Energy bounds for the spin-1 Heisenberg chain with nickel-mean bonds

An infinite chain has spins Sₙ of length 1 (ħ = 1). A bond of type A adds 0.25 Sₙ·Sₙ₊₁ to H, and one of type B adds Sₙ·Sₙ₊₁. The letters are those of the infinite word that A → ABBB, B → A generates. Bound the ground-state energy per site, e.

Bounds are rounded outwards (lower ones down, upper ones up). Gaps come from the printed bounds.

The word begins ABBBAAAABBBABBBABBBABBBA. The letter counts transform by [[1, 1], [3, 0]], with leading eigenvalue (1 + √13)/2, so A and B have frequencies (−1 + √13)/6 and (7 − √13)/6. Counting longer words in the substituted ones gives theirs likewise. Share each term equally among the windows of three spins that hold it. H is the sum of the windows' operators, so e is at least the mean of their lowest levels.

bonds | frequency | operator | lowest level
AA | (−5 + 2√13)/9 | 0.125 S₁·S₂ + 0.125 S₂·S₃ | −0.375
AB | (7 − √13)/18 | 0.125 S₁·S₂ + 0.5 S₂·S₃ | −1.0437
BA | (7 − √13)/18 | 0.5 S₁·S₂ + 0.125 S₂·S₃ | −1.0437
BB | (7 − √13)/9 | 0.5 S₁·S₂ + 0.5 S₂·S₃ | −1.5

So e ≥ −1.0516.

On four spins equal shares give −1.0654. Shares may depend on the word, if they still add up along the chain. These optimized and rounded ones do better:

bonds | frequency | operator | lowest level
AAA | (−10 + 4√13)/27 | 0.1 S₁·S₂ + 0.1 S₂·S₃ + 0.05 S₃·S₄ | −0.3792
AAB | (−5 + 2√13)/27 | 0.1 S₁·S₂ + 0.2 S₂·S₃ + 0.2 S₃·S₄ | −0.7585
ABB | (7 − √13)/18 | 0.5 S₂·S₃ + 0.3 S₃·S₄ | −1.2214
BAA | (−5 + 2√13)/27 | 0.2 S₁·S₂ + 0.1 S₂·S₃ + 0.05 S₃·S₄ | −0.5539
BAB | (31 − 7√13)/54 | 0.2 S₁·S₂ + 0.2 S₂·S₃ + 0.2 S₃·S₄ | −(2 + √7)/5 ≈ −0.9292
BBA | (7 − √13)/18 | 0.3 S₁·S₂ + 0.5 S₂·S₃ + 0.05 S₃·S₄ | −1.2862
BBB | (7 − √13)/18 | 0.3 S₁·S₂ + 0.4 S₂·S₃ + 0.3 S₃·S₄ | −1.5170

So e ≥ −1.0277.

On five spins equal shares give −1.0174. These optimized and rounded ones do better:

bonds | frequency | operator | lowest level
AAAA | (−5 + 2√13)/27 | 0.04 S₁·S₂ + 0.08 S₂·S₃ + 0.1 S₃·S₄ + 0.03 S₄·S₅ | −0.3613
AAAB | (−5 + 2√13)/27 | 0.04 S₁·S₂ + 0.1 S₂·S₃ + 0.06 S₃·S₄ + 0.02 S₄·S₅ | −0.3184
AABB | (−5 + 2√13)/27 | 0.02 S₁·S₂ + 0.04 S₂·S₃ + 0.06 S₃·S₄ + 0.02 S₄·S₅ | −0.2027
ABBB | (7 − √13)/18 | 0.12 S₁·S₂ + 0.58 S₂·S₃ + 0.48 S₃·S₄ + 0.34 S₄·S₅ | −2.2257
BAAA | (−5 + 2√13)/27 | 0.02 S₁·S₂ + 0.06 S₂·S₃ + 0.1 S₃·S₄ + 0.03 S₄·S₅ | −0.3052
BABB | (31 − 7√13)/54 | 0.08 S₃·S₄ + 0.02 S₄·S₅ | −0.1670
BBAA | (−5 + 2√13)/27 | 0.02 S₁·S₂ + 0.06 S₂·S₃ + 0.04 S₃·S₄ + 0.03 S₄·S₅ | −0.2183
BBAB | (31 − 7√13)/54 | 0.02 S₁·S₂ + 0.08 S₂·S₃ + 0.02 S₃·S₄ | −(2 + √7)/25 ≈ −0.1858
BBBA | (7 − √13)/18 | 0.34 S₁·S₂ + 0.48 S₂·S₃ + 0.58 S₃·S₄ + 0.11 S₄·S₅ | −2.2160

So e ≥ −0.9904.

From above, cut the chain into blocks in symmetrized ground states, so that cut bonds average to zero. For example, open blocks have ground energies −0.500 for A, −2.000 for B, −1.161 for AAA, −2.570 for AAB, −3.387 for ABB, −4.044 for BAB and −4.646 for BBB. Optimized cuts give e ≤ −0.795 for blocks of up to 2 spins, −0.937 for 4, −0.939 for 6, −0.950 for 8 and −0.953 for 10. With up to six, the main blocks are BBB (44% of the spins), AABBB (19%) and ABBBA (19%). After 8 substitutions A and B become blocks of 1159 and 508 spins that tile the chain with the frequencies of A and B. On them, matrix-product states of bond dimension 16 have energies of at most −1117.05 and −494.62, so the mean energy over the mean length gives e ≤ −0.967.

In the optimized lower bounds below, each window may pass to the next any operator on their common spins, which can beat the shares printed above. A gap is the distance to −0.967, as a fraction of |e| ≈ 0.967.

spins | words | equal shares | gap | optimized | gap | time
3 | 4 | −1.0516 | 8.7% | −1.0516 | 8.7% | 0.2 s
4 | 7 | −1.0654 | 10% | −1.025 | 6.0% | 0.8 s
5 | 9 | −1.0174 | 5.2% | −0.988 | 2.2% | 2 s
6 | 10 | −1.023 | 5.8% | −0.983 | 1.7% | 8 s

Hence −0.983 ≤ e ≤ −0.967. The lower bound comes from the optimized windows of six spins in this table, by a separate certificate that is not printed.